The order of the levels of a Coulomb centre inside an attractive shell

In the continuum in three dimensions, H = −½∇² + V(r) in atomic units, with V(r) = −1/r − 0.3e^(−(r − 3)²). A level's label starts with its number of radial nodes plus ℓ + 1. In what order do the lowest levels come, and how short a proof does each step have?

Bounds are rounded outwards (lower ones down, upper ones up), and each staircase's heights away from the curve that it bounds, sometimes with an extra margin. Gaps between levels come from the printed numbers.

At a fixed energy ε, w = √r times the radial function obeys w″ = Qw in the variable ln r, with Q = (ℓ + ½)² + 2r²(V − ε). By Sturm's theorem its zeros count the sector's levels below ε, and raising Q can only remove zeros. So a staircase above Q can prove that one level is below ε, and a staircase below Q that the next is above. The table lists consecutive levels from a validated integration, with the running number of states, not counting spin. It then gives the gap to the next level, between the middles of their intervals and relative to the lower one's binding energy, a separating ε, and the fewest steps found for the two staircases, with at most 60 each and round radii.

level | E between | states | gap | ε | steps
1s | −0.5769 and −0.5768 | 1 | 56% | −0.4 | 6 + 3
2p | −0.2522 and −0.2521 | 4 | 29% | −0.22 | 20 + 31
2s | −0.1788 and −0.1787 | 5 | 57% | −0.11 | 14 + 7
3d | −0.07720 and −0.07719 | 10 | 12% | −0.072 | 39 + 24
3p | −0.067686 and −0.067685 | 13 | 0.65% | – | none found
3s | −0.067243 and −0.067242 | 14 | 41% | −0.048 | 14 + 6
4d | −0.03948 and −0.03947 | 19 | 9.5% | – | none found
4s | −0.035722 and −0.035721 | 20 | 0.48% | – | none found
4p | −0.035552 and −0.035551 | 23 | – | – | –

Three of these pairs of staircases are written out below. On a step of height ±k², let a be k times its length in ln r. Then y = w′/w becomes k(y + k tanh a)/(k + y tanh a) for +k², and k(y − k tan a)/(k + y tan a) for −k². A finite first step starts w at y = k, and the last step adds a zero if it's entered with y < −k. A wall is an infinitely high step, which starts w at zero or ends the count. Each row gives the radius where a step ends, its height (proved in interval arithmetic), a, the new y and the zeros so far. The proof itself uses unrounded a and y.

For 1s < −0.4, Q = 0.25 − 2r + 0.8r² − 0.6r²e^(−(r − 3)²), and a staircase above Q must give at least one zero:
r | height | a | y | zeros
0.245 | 0.26 | – | 0.5099 | 0
0.51 | −0.19 | 0.3196 | 0.2636 | 0
0.94 | −0.56 | 0.4576 | −0.08939 | 0
3.7 | −0.93 | 1.321 | −6.092 | 0
6.2 | 18.61 | 2.227 | 4.944 | 1
∞ | wall | – | – | 1

For 2p > −0.4, Q = 2.25 − 2r + 0.8r² − 0.6r²e^(−(r − 3)²), and a staircase below Q must give no zeros:
r | height | a | y | zeros
2.05 | 0.48 | – | 0.6928 | 0
4.1 | −1.98 | 0.9753 | −0.8016 | 0
∞ | 4.49 | – | k ≈ 2.119 | 0

For 2s < −0.11, Q = 0.25 − 2r + 0.22r² − 0.6r²e^(−(r − 3)²), and a staircase above Q must give at least two zeros:
r | height | a | y | zeros
0.097 | 0.26 | – | 0.5099 | 0
0.21 | 0.06 | 0.1892 | 0.4000 | 0
0.36 | −0.16 | 0.2156 | 0.2563 | 0
0.52 | −0.44 | 0.2439 | 0.08320 | 0
0.71 | −0.73 | 0.2661 | −0.1458 | 0
0.92 | −1.06 | 0.2668 | −0.4444 | 0
1.25 | −1.41 | 0.3640 | −1.046 | 0
2.85 | −1.94 | 1.148 | 6.194 | 1
3.9 | −8.26 | 0.9015 | 0.6878 | 1
4.5 | −5.57 | 0.3377 | −0.1279 | 1
6.5 | −3.45 | 0.6830 | −1.737 | 1
8.7 | −0.49 | 0.2041 | −3.866 | 1
12.5 | 9.63 | 1.125 | 165.8 | 2
∞ | wall | – | – | 2

For 3d > −0.11, Q = 6.25 − 2r + 0.22r² − 0.6r²e^(−(r − 3)²), and a staircase below Q must give no zeros:
r | height | a | y | zeros
1.95 | 2.42 | – | 1.556 | 0
2.4 | 0.3 | 0.1137 | 1.224 | 0
2.75 | −1.85 | 0.1852 | 0.8294 | 0
4.1 | −3.94 | 0.7928 | −0.8321 | 0
4.9 | −1.26 | 0.2001 | −1.247 | 0
10.5 | 1.34 | 0.8822 | −1.802 | 0
∞ | 9.5 | – | k ≈ 3.082 | 0

For 3s < −0.048, Q = 0.25 − 2r + 0.096r² − 0.6r²e^(−(r − 3)²), and a staircase above Q must give at least three zeros:
r | height | a | y | zeros
0.077 | 0.3 | – | 0.5477 | 0
0.23 | 0.1 | 0.3460 | 0.4142 | 0
0.39 | −0.2 | 0.2362 | 0.2507 | 0
0.65 | −0.5 | 0.3612 | −0.01450 | 0
0.97 | −1 | 0.4003 | −0.4404 | 0
1.3 | −1.6 | 0.3704 | −1.077 | 0
2.9 | −2.2 | 1.190 | 5.873 | 1
4.1 | −9.3 | 1.056 | 0.1093 | 1
7.4 | −7.6 | 1.628 | 158.0 | 2
13.5 | −9.2 | 1.824 | −0.8458 | 2
16.5 | −6.6 | 0.5155 | −2.829 | 2
21 | 0.6 | 0.1868 | −8.254 | 2
31 | 30.6 | 2.154 | 6.340 | 3
∞ | wall | – | – | 3

For 4d > −0.048, Q = 6.25 − 2r + 0.096r² − 0.6r²e^(−(r − 3)²), and a staircase below Q must give at most one zero:
r | height | a | y | zeros
2 | 1.75 | – | 1.323 | 0
2.6 | −1.76 | 0.3481 | 0.6179 | 0
3.9 | −5.36 | 0.9387 | −1.864 | 0
16.5 | −4.17 | 2.945 | −1.234 | 1
21.5 | −0.62 | 0.2084 | −2.096 | 1
∞ | 7.62 | – | k ≈ 2.760 | 1